C–D stretches of 1-fluoropropyne, deuterated, with 3 quanta

In 1-fluoropropyne (SMILES CC#CF), take 3 C–D bonds that share their C atom (with D in place of H), and no other motion. With Δrᵢ a bond's extension and Morse parameters a = 1.95 Å⁻¹, let xᵢ = aᵢΔrᵢ ∈ ℝ, pᵢ = −i∂/∂xᵢ and yᵢ = 1 − exp(−xᵢ). Masses, angles and B3LYP/def2-SVP force constants, rounded, give in cm⁻¹

H = 37.2(p₁² + p₂² + p₃²) − 3.24(p₁p₂ + p₁p₃ + p₂p₃) + 34700(y₁² + y₂² + y₃²) + 420(y₁y₂ + y₁y₃ + y₂y₃).

With eigenvalues E₀ ≤ E₁ ≤ … counted by multiplicity, enclose the cluster E₁₀ to E₁₉, in which the bonds share 3 quanta. All claims are about this model, not about experiment.

Bounds, including derived ones and the highest Ritz value, are rounded outwards (lower ones down, upper ones up), and the fraction paid for each cross term is rounded up. Percentages come from the printed numbers.

Uncoupled, the Morse levels are 2272.303(v + ½) − 37.2(v + ½)². In products of those states the cluster's diagonal energies are 9752.8 for |300⟩, |030⟩, |003⟩; 9902.5 for |210⟩, |201⟩, |120⟩, |102⟩, |021⟩, |012⟩; 9977.3 for |111⟩. Moving one quantum gives elements such as ⟨300|H|210⟩ = −66.5, ⟨210|H|201⟩ = −40.5, ⟨210|H|120⟩ = −76.9 and ⟨210|H|111⟩ = −55.8; for harmonic bonds 1 and 2 with a single quantum it would be −1.62·30.54 + 210/30.54 = −42.6, where 30.54 is √(34700/37.2). The eigenvalues of this block are the usual local-mode estimate, and are not bounds.

To count levels, pay for each cross term out of its two squares (2|ab| ≤ a² + b²). That leaves 0.912 of the pᵢ² terms and 0.986 of the yᵢ² terms, so H is at least a sum of Morse oscillators with levels 2154.776(v + ½) − 33.9264(v + ½)². It gives E₁₀ ≥ 9263.9, which is 368 too low. But it has just 20 states with at most 3 quanta, and the lowest of the others, |004⟩, proves E₂₀ ≥ 11147.2.

That is 1092 above the highest Ritz value in those 20 products, 10055.39, so Temple's inequality, with that Ritz vector's variance, gives E₁₉ ≥ 10037.36. For the other levels it would divide by spacings inside the cluster. Lehmann's method needs only the outer gap: if (H − λ)(H − 11147.2) is negative on a j-dimensional space, then E_(20−j) > λ. The table gives the distance between Lehmann's and Ritz's bounds before rounding (but with their floating-point margins), for three levels and for the widest in the cluster, which is also given relative to the cluster's spread of 419.

quanta in the basis | functions | E₀ | E₁₀ | E₁₉ | widest | widest/spread | time
≤ 3 | 20 | 0.0058 | 36 | 18 | 36 | 8.6% | 50 ms
≤ 5 | 56 | 6.6×10⁻⁵ | 5.2 | 2.2 | 5.2 | 1.2% | 90 ms
≤ 7 | 120 | 1.7×10⁻⁶ | 0.051 | 0.037 | 0.055 | 0.013% | 200 ms
≤ 9 | 220 | 8.4×10⁻⁷ | 0.0014 | 0.00075 | 0.0014 | 0.00033% | 800 ms

The best enclosures are 3378.79532 ≤ E₀ ≤ 3378.79533 and the following. The last column is the Ritz state's weight on products with all quanta in one bond, uncertified.

level | enclosure | block's eigenvalue | which is | weight
E₁₀ | [9632.2067, 9632.2082] | 9642.22 | too high | 0.39
E₁₁, E₁₂ | [9695.5189, 9695.5201] | 9703.32 | too high | 0.75
E₁₃ | [9809.6768, 9809.6781] | 9816.27 | too high | 0.58
E₁₄, E₁₅ | [9860.53661, 9860.53757] | 9867.15 | too high | 0.16
E₁₆, E₁₇ | [9983.04253, 9983.04341] | 9987.25 | too high | 0.09
E₁₈ | [10017.2463, 10017.2471] | 10021.19 | too high | 0.00
E₁₉ | [10050.7693, 10050.7702] | 10055.14 | too high | 0.03

The same calculation encloses the lower clusters. The lowest 3 levels of a cluster span [123.81, 123.82] with 1 quantum, [96.849, 96.850] with 2 and [63.310, 63.314] with 3. So for these C–D bonds the span provably shrinks from 1 to 3 quanta.

Gaps and ratios use the printed bounds unless stated. Intermediate decimals and uncertified values are each rounded from full precision.